Weighted cluster bounds for the ionic Hubbard model on the honeycomb lattice at n = 1

Spin-½ electrons move on an infinite two-dimensional lattice with sites A and B in each cell. Each cell's bonds, with the far end's cell offset in brackets, are A–B, B–A(1,0), B–A(0,1). Each site has three bonds.

  H = −Σ_bonds t T_ij + Σ_sites [(U/2) q_i² + ε q_i],

with T_ij = Σ_σ (c†_iσ c_jσ + h.c.) and q_i = n_i − 1. Here t = 1 and U = 6; ε = −3 on A; ε = 3 on B. There is n = 1 electron per site, and e is the ground-state energy per site. How well do clusters of 2 to 8 sites, and stars, bound e from below?

Bounds are rounded outwards (lower ones down, upper ones up), and levels are rounded down unless marked “about”. Unless stated otherwise, gaps and percentages come from the printed numbers.

Single bonds. Sharing each site's terms equally among its bonds writes H as a sum of two-site operators h.
  3 per cell (1 = A, 2 = B): h = −T_12 + (q_1² + q_2²) − q_1 + q_2. Its covalent and two ionic singlets form [[0, −√2, −√2], [−√2, 0, 0], [−√2, 0, 4]]. With N = 0 to 4 electrons the lowest levels are 2, 1 − √2 ≥ −0.4143, −1.6039, 1 − √2 ≥ −0.4143 and 2.
A bond holds N = 2 on average, and that level lies on the levels' lower convex hull, so e ≥ 3/2 × [−1.6039] ≥ −2.4059.

Stars. Give each site its own terms and half of each of its bonds. Its neighbours then enter through a single orbital 2, with hopping ½√(Σt²).
  A: Σt² = 3 × 1², so h = −√0.75 T_12 + 3 q_1² − 3 q_1, with lowest levels 6, 3 − 0.5√39 ≥ −0.1225, −1.3314, −0.5√3 ≥ −0.8661 and 0 for N = 0 to 4.
  B: Σt² = 3 × 1², so h = −√0.75 T_12 + 3 q_1² + 3 q_1, with lowest levels 0, −0.5√3 ≥ −0.8661, −1.3314, 3 − 0.5√39 ≥ −0.1225 and 6 for N = 0 to 4.
So e ≥ [−1.3314 − 1.3314]/2 = −1.3314.

Upper bounds come from trial states. Uncorrelated sites, filled at random so as to minimize just the on-site terms, have energy 0. A Hartree–Fock state with no appreciable local spins and about equal densities on equivalent sites gives e ≤ −1.0702. Separate strips holding 11/12 of the bonds, in matrix-product states of bond dimension 120, give e ≤ −1.1062. A gap is the distance from a lower bound to −1.1062, relative to the energy 1.1062 gained over the uncorrelated sites.

Anderson's clusters. Averaging a ground state over the lattice's symmetries keeps its energy and gives equivalent terms equal means. So if a cluster operator h has the same total coefficient, for each type of term, as one cell of H − μ Σ q_i, then 2e = ⟨h⟩, which is at least the lowest level λ of h over all sectors of particle number and Sᶻ. Each bound has its own best μ, and a cluster's means refer to a mixture of the lowest states of h with the right density. The table gives the lower bound on e when each total is shared equally, and when the shares are optimized. Sites are named by position, so B10 is site B of cell (1,0).
row | sites | shape | bonds | largest sector | equal weights | optimized | gap | seconds
(a) | A00 B00 A01 | path | 2 | 9 | −1.6380 | −1.6380 | 48% | <0.1
(b) | A00 B00 A01 A10 | star | 3 | 36 | −1.3212 | −1.3212 | 19% | <0.1
(c) | A01 B01 A10 B10 A11 | path | 4 | 100 | −1.5757 | −1.5311 | 38% | 0.2
(d) | A00 B00 A01 B01 A10 | tree | 4 | 100 | −1.5219 | −1.3202 | 19% | 0.3
(e) | B00 A01 B01 A10 B10 A11 | 6-ring | 6 | 400 | −1.5268 | −1.5268 | 38% | 0.1
(f) | A01 B01 A02 B10 A11 B11 | tree | 5 | 400 | −1.4760 | −1.2978 | 17% | 0.4
(g) | A00 B00 A01 B01 A10 B10 A11 | 6-ring, one dangling site | 7 | 1225 | −1.4214 | −1.3174 | 19% | 2
(h) | A01 B01 A02 B02 B10 A11 B11 | tree | 6 | 1225 | −1.4878 | −1.2956 | 17% | 2
(i) | A01 B01 A02 B02 B10 A11 B11 A12 | 6-ring, two dangling sites | 8 | 4900 | −1.4477 | −1.2943 | 17% | 33
(j) | A01 B01 A02 A10 B10 A11 B11 A20 | tree | 7 | 4900 | −1.3905 | −1.2753 | 15% | 5
With equal weights (c), (d), (e), (f), (g), (h), (i) and (j) each lose to some smaller cluster. Optimized, (d) with 5 sites beats every equal-weight row. At equal size, optimized (f) beats (e), (h) beats (g) and (j) beats (i) despite having fewer bonds.

Number the sites as listed, from 1. Row (c) has bonds 12 25 34 45. Its optimized weights, at μ = −0.28, round to
  h = −0.98(T_12 + T_34)/2 − 2.02(T_25 + T_45)/2 + 0.67(q_1² + q_3²)/2 + 2.33 q_5² + 3(q_2² + q_4²)/2 − 0.41(q_1 + q_3)/2 − 2.31 q_5 + 3.28(q_2 + q_4)/2.
With 0, 1, 2, … electrons the lowest levels are about 5.44, 0.40, −1.50, −2.24, −2.85, −3.062, −3.062, −2.15, −0.55, 2.81, 6.56. The proved minimum gives e ≥ −3.0625/2 ≥ −1.5313. A separate certificate, not shown, has less rounded coefficients, and its own minimum over all particle numbers gives −1.5311.

Row (d) has bonds 12 23 25 34. Its optimized weights, at μ = −0.41, round to
  h = −1.99(T_12 + T_25)/2 − T_23 − 0.01 T_34 + 1.98(q_1² + q_5²)/2 + 1.02 q_3² + 3.01 q_2² − 0.01 q_4² − 1.71(q_1 + q_5)/2 − 0.88 q_3 + 3.41 q_2.
The levels are about 5.18, 2.38, −0.03, −1.66, −2.636, −2.643, −2.641, −2.641, −2.622, −0.04, 6.82. The proved minimum gives e ≥ −2.6435/2 ≥ −1.3218. A separate certificate with less rounded coefficients gives −1.3202.

Row (f) has bonds 12 23 25 45 56. Its optimized weights, at μ = −0.01, round to
  h = −0.99(T_12 + T_23)/2 − 1.01 T_25 − (T_45 + T_56)/2 + 0.51(q_1² + q_3²)/2 + 2.49 q_5² + 2.49 q_2² + 0.51(q_4² + q_6²)/2 − 0.42(q_1 + q_3)/2 − 2.57 q_5 + 2.58 q_2 + 0.43(q_4 + q_6)/2.
The levels are about 5.98, 0.63, −1.16, −1.82, −2.38, −2.592, −2.596, −2.587, −2.36, −1.80, −1.14, 0.67, 6.02. The proved minimum gives e ≥ −2.5963/2 ≥ −1.2982. A separate certificate with less rounded coefficients gives −1.2978.

Row (j) has bonds 12 23 26 45 56 58 67. In its certificate, at μ = −0.12, h is the sum over rows of the coefficient times the average of the operators.
operators | equal share | mean at equal shares (uncertified) | optimized coefficient, rounded
T_ij, total −3:
  T_12, T_23, T_45, T_58 | 4/7 | 1.10 | −1.31
  T_26, T_56 | 2/7 | 0.65 | −1.41
  T_67 | 1/7 | 1.41 | −0.28
q_i² on A, total 3:
  q_1², q_3², q_4², q_8² | 4/5 | 0.51 | 0.91
  q_6² | 1/5 | 0.51 | 2.09
q_i² on B, total 3:
  q_2², q_5² | 2/3 | 0.49 | 2.86
  q_7² | 1/3 | 0.58 | 0.14
q_i on A, total −2.88:
  q_1, q_3, q_4, q_8 | 4/5 | 0.48 | −0.76
  q_6 | 1/5 | 0.43 | −2.12
q_i on B, total 3.12:
  q_2, q_5 | 2/3 | −0.43 | 3.06
  q_7 | 1/3 | −0.56 | 0.06
The levels are about 5.76, 1.31, −0.15, −0.80, −1.37, −1.80, −2.22, −2.39, −2.551, −2.550, −2.549, −2.49, −2.24, −1.45, −0.16, 2.92, 6.24. The proved minimum gives e ≥ −2.5515/2 ≥ −1.2758. A separate certificate with less rounded coefficients gives −1.2753. Equal weights let ⟨T_67⟩ exceed ⟨T_26⟩ by 0.76, and the optimum brings both to about 0.93.

Reweighting (j) gains 0.1152, or 41% of its gap at equal weights. By the unrounded bounds of separate runs, reweighting only T_ij gives 50% of that gain, only q_i gives 12% and only q_i² gives 3%. Reweighting all but T_ij gives 25%, all but q_i gives 60% and all but q_i² gives 69%.

The gap 0.1691 of (j) splits among the terms of H by the difference of their uncertified means:
term | coefficient per site | mean in the bound | in the best trial state | part of the gap
T_ij | −1.5 | 0.931 | 0.798 | 0.200
q_i² on A | 1.5 | 0.510 | 0.577 | 0.101
q_i² on B | 1.5 | 0.517 | 0.577 | 0.090
q_i on A | −1.5 | 0.473 | 0.547 | −0.111
q_i on B | 1.5 | −0.473 | −0.547 | −0.111

Result: −1.2753 ≤ e ≤ −1.1062, a gap of 15%. The lower bound comes from the separate certificate for row (j). The best mean-field energy found, −1.0702, is too high by 0.0360 to 0.2051.